A one-dimensional cluster A₂B₂ with contact forces

The real line holds two bosons A of mass 1 and two bosons B of mass 5. H = Σpᵢ²/2mᵢ + Σgᵢⱼδ(xᵢ − xⱼ) over six pairs (ħ = 1), where g(AA) = −2, g(AB) = −2 and g(BB) = 1. Is A₂B₂ stable, and where is the bottom E of its spectrum?

Decimal bounds, including those on the margin of stability, are rounded outwards (lower ones down, upper ones up). Percentages come from the printed bounds.

A pair of reduced mass μ has the cusp exp(−κ|x|), with κ = −μg: κ(AA) = 2 × 1/2 = 1, κ(AB) = 2 × 5/6 = 5/3 and κ(BB) = −1 × 5/2 = −5/2. So A₂ is bound at −½ × 1 × 2 = −1 and AB is bound at −½ × 5/3 × 2 = −5/3.

Hall–Post: the internal kinetic energy is the sum of the pairs' relative ones with weights (mᵢ + mⱼ)/12, and each weight divides that pair's energy. Dropping the BB repulsion leaves E ≥ −1/(1/6) − 4 × (5/3)/(1/2) = −58/3 ≥ −19.3334.

Barta: E is at least the least Hψ/ψ of any positive ψ. The product ψ of the six cusps cancels every δ, and decays in each gap at the rate a = Σκ of the pairs spanning it. With vᵢ = −∂ᵢ ln ψ/mᵢ, the four orderings up to reflection have
ordering | a | v | Hψ/ψ = −Σ½mv² | probability
AABB | 13/3, 20/3, 5/6 | −13/3, −7/3, 7/6, 1/6 | −169/18 − 49/18 − 245/72 − 5/72 = −187/12 | 143/2065
ABAB | 13/3, 11/6, 5/6 | −13/3, 1/2, 1, 1/6 | −169/18 − 5/8 − 1/2 − 5/72 = −127/12 | 104/413
ABBA | 13/3, 11/6, 13/3 | −13/3, 1/2, −1/2, 13/3 | −169/18 − 5/8 − 5/8 − 169/18 = −721/36 | 10/413
BAAB | 5/6, 11/6, 5/6 | −1/6, −1, 1, 1/6 | −5/72 − 1/2 − 1/2 − 5/72 = −41/36 | 1352/2065
The least value, in ABBA, proves E ≥ −721/36 ≥ −20.0278. The probabilities go as 1/Πa, halved for ABBA and BAAB with no separate mirror image, and averaging gives E ≤ −24655/4956 ≤ −4.9747.

The v need not be a gradient. Squaring ∂ᵢ + mᵢvᵢ proves E ≥ −max Σ½mv² whenever the separation speeds of two neighbours, before and after their exchange, add up to at least −2g: 4 for AA, 4 for AB and −2 for BB. The optimum rounds to this, with v reversed and negated in mirror images.
ordering | v | Σ½mv²
AABB | −3.77, −1.77, 1.05, 0.05 | 11.4354
ABAB | −3.97, −0.42, 0.76, 1.07 | 11.4725
ABBA | −3.19, 0.5, −0.5, 3.19 | 11.4261
BAAB | −1.45, −1, 1, 1.45 | 11.5125
In AABB, for instance, AA has 2 × 2 = 4, AB has 2.82 + 1.18 = 4 with ABAB and BB has 2 × (−1) = −2. Hence E ≥ −11.5125.

For an upper bound, let the rate in a gap depend freely on the two groups that it separates: a = 3.9 for A–AB₂, 3.6 for B–A₂B, 6.2 for A₂–B₂ and 4.4 for AB–AB.
ordering | probability | v | Σ½mv² | contacts Σga
AABB | 0.2616 | −3.9, −2.3, 0.52, 0.72 | 12.22 | −7.8 − 12.4 + 3.6 = −16.6
ABAB | 0.3686 | −3.9, −0.1, 0.8, 0.72 | 9.246 | −7.8 − 8.8 − 7.2 = −23.8
ABBA | 0.1701 | −3.9, −0.1, 0.1, 3.9 | 15.26 | −7.8 + 4.4 − 7.8 = −11.2
BAAB | 0.1997 | −0.72, −0.8, 0.8, 0.72 | 3.232 | −7.2 − 8.8 − 7.2 = −23.2
The unrounded entries give E ≤ −9.8062, and sums of 3, 8 and 24 such functions, with identical particles told apart and then symmetrized, give −10.1038, −10.2480 and −10.2788 (0.78 s).

Against E ≤ −10.2788, relative gaps are 88% for Hall–Post, 95% for Barta and 11% for the unrounded v, whose bound is −11.4512 (8 ms). Dropping the BB repulsion lowers that to −12.581. Uncertified, the optimum's multipliers (and the trial state) give probability 0.312 (0.375) to ABAB, 0.342 (0.281) to AABB and 0.260 (0.190) to ABBA, the trial state's three likeliest orderings, while ⟨δ⟩ is 2.00 (1.92) for AA, 2.40 (2.26) for AB and 0.27 (1.39) for BB.

The same bound on the fragments gives thresholds of at least −5.7988 for B + A₂B, at least −4.0145 for A + AB₂, −10/3 for AB + AB and −1 for A₂ + B₂. So A₂B₂ is stable, by at least 4.4800, or about 44% of |E|.